Closed walks for free fermions on a cube

Each site has one fermion mode, and the number of particles is free. Enclose the lowest eigenvalue E₀ of
  (a) H = (−c₁†c₂ − c₁†c₄ − c₁†c₅ − c₂†c₃ − c₂†c₆ − c₃†c₄ − c₃†c₇ − c₄†c₈ − c₅†c₆ − c₅†c₈ − c₆†c₇ − c₇†c₈ + h.c.)
  (b) H = (−c₁†c₂ − c₁†c₄ − c₁†c₅ − c₂†c₃ − c₂†c₆ − c₃†c₄ − c₃†c₇ − c₄†c₈ − c₅†c₆ − c₅†c₈ − c₆†c₇ − c₇†c₈ + h.c.) + c₁†c₁ + c₂†c₂ + c₃†c₃ + c₄†c₄ + c₅†c₅ + c₆†c₆ + c₇†c₇ + c₈†c₈
  (c) H = (−c₁†c₂ − c₁†c₄ − c₁†c₅ − c₂†c₃ − c₂†c₆ − c₃†c₄ − c₃†c₇ − c₄†c₈ − c₅†c₆ − c₅†c₈ − c₆†c₇ − c₇†c₈ + h.c.) − c₁†c₁ − c₂†c₂ − c₃†c₃ − c₄†c₄ − c₅†c₅ − c₆†c₆ − c₇†c₇ − c₈†c₈

Bounds, including intermediate ones, are rounded outwards (lower ones down, upper ones up). Percentages come from the rounded numbers as printed.

(a) Let T be the one-particle matrix. Filling its negative levels gives E₀ = (tr T − S)/2, with S = tr |T|. S is bounded through the traces of powers of T, which are sums over closed walks. Here tr T = 0. Applied to each site's unit vector, T, T² and T³ give
  site 1 (and 2, 3, 4, 5, 6, 7, 8, in another order): (0, −1, 0, −1, −1, 0, 0, 0), (3, 0, 2, 0, 0, 2, 0, 2), (0, −7, 0, −7, −7, 0, −6, 0)
Their squared norms add up to tr T² = 8·3 = 24, tr T⁴ = 8·21 = 168 and tr T⁶ = 8·183 = 1464. By Hölder's inequality, √((tr T²)³/tr T⁴) ≤ S ≤ √(n tr T²) for n sites. That is √(24³/168) ≤ S ≤ √(8·24), or 9.0711 ≤ S ≤ 13.8565.

By the rows' sums of absolute values, every level has a size x between 0 and 3. Sum over the levels a polynomial that is nonnegative there, and whose only odd power is x:
  (x − 1)²(3 − x)(x + 5) = −x⁴ + 18x² − 32x + 15, so S ≤ (−168 + 18·24 + 15·8)/32 = 12
  x(x − 1)²(3 − x)(5x² + 25x + 32) = −5x⁶ + 58x⁴ − 149x² + 96x, so S ≥ (5·1464 − 58·168 + 149·24)/96 = 12
Finally, E₀ = −S/2. The bounds meet, so E₀ = −6.

(b) Here tr T = 8. Applied to each site's unit vector, T, T² and T³ give
  site 1 (and 2, 3, 4, 5, 6, 7, 8): (1, −1, 0, −1, −1, 0, 0, 0), (4, −2, 2, −2, −2, 2, 0, 2), (10, −10, 6, −10, −10, 6, −6, 6)
So tr T² = 8·4 = 32, tr T⁴ = 8·40 = 320 and tr T⁶ = 8·544 = 4352. By Hölder's inequality, √(32³/320) ≤ S ≤ √(8·32), or 10.1192 ≤ S ≤ 16.

Now x ≤ 4:
  (2x − 3)²(4 − x)(x + 7) = −4x⁴ + 139x² − 363x + 252, so S ≤ (−4·320 + 139·32 + 252·8)/363 = 1728/121 ≤ 14.2810
  (x² − 5x + 5)²(x² + 10x + 30) = x⁶ − 35x⁴ + 575x² − 1250x + 750, so S ≤ (4352 − 35·320 + 575·32 + 750·8)/1250 = 14.0416
  x(x − 2)²(4 − x)(x² + 8x + 18) = −x⁶ + 26x⁴ − 232x² + 288x, so S ≥ (4352 − 26·320 + 232·32)/288 = 12
Finally, E₀ = (8 − S)/2.

Hence −3.0208 ≤ E₀ ≤ −2, a gap of 17% of the upper bound's depth below the spectrum's mean (at 4). Numerically (uncertified) E₀ ≈ −2.0000, so the lower bound has all of the slack.

(c) Here tr T = −8. Applied to each site's unit vector, T, T² and T³ give
  site 1 (and 2, 3, 4, 5, 6, 7, 8): (−1, −1, 0, −1, −1, 0, 0, 0), (4, 2, 2, 2, 2, 2, 0, 2), (−10, −10, −6, −10, −10, −6, −6, −6)
So tr T² = 8·4 = 32, tr T⁴ = 8·40 = 320 and tr T⁶ = 8·544 = 4352. By Hölder's inequality, √(32³/320) ≤ S ≤ √(8·32), or 10.1192 ≤ S ≤ 16.

Now x ≤ 4:
  (2x − 3)²(4 − x)(x + 7) = −4x⁴ + 139x² − 363x + 252, so S ≤ (−4·320 + 139·32 + 252·8)/363 = 1728/121 ≤ 14.2810
  (x² − 5x + 5)²(x² + 10x + 30) = x⁶ − 35x⁴ + 575x² − 1250x + 750, so S ≤ (4352 − 35·320 + 575·32 + 750·8)/1250 = 14.0416
  x(x − 2)²(4 − x)(x² + 8x + 18) = −x⁶ + 26x⁴ − 232x² + 288x, so S ≥ (4352 − 26·320 + 232·32)/288 = 12
Finally, E₀ = (−8 − S)/2.

Hence −11.0208 ≤ E₀ ≤ −10, a gap of 17% of the upper bound's depth below the spectrum's mean (at −4). Numerically E₀ ≈ −10.0000, so the lower bound has all of the slack.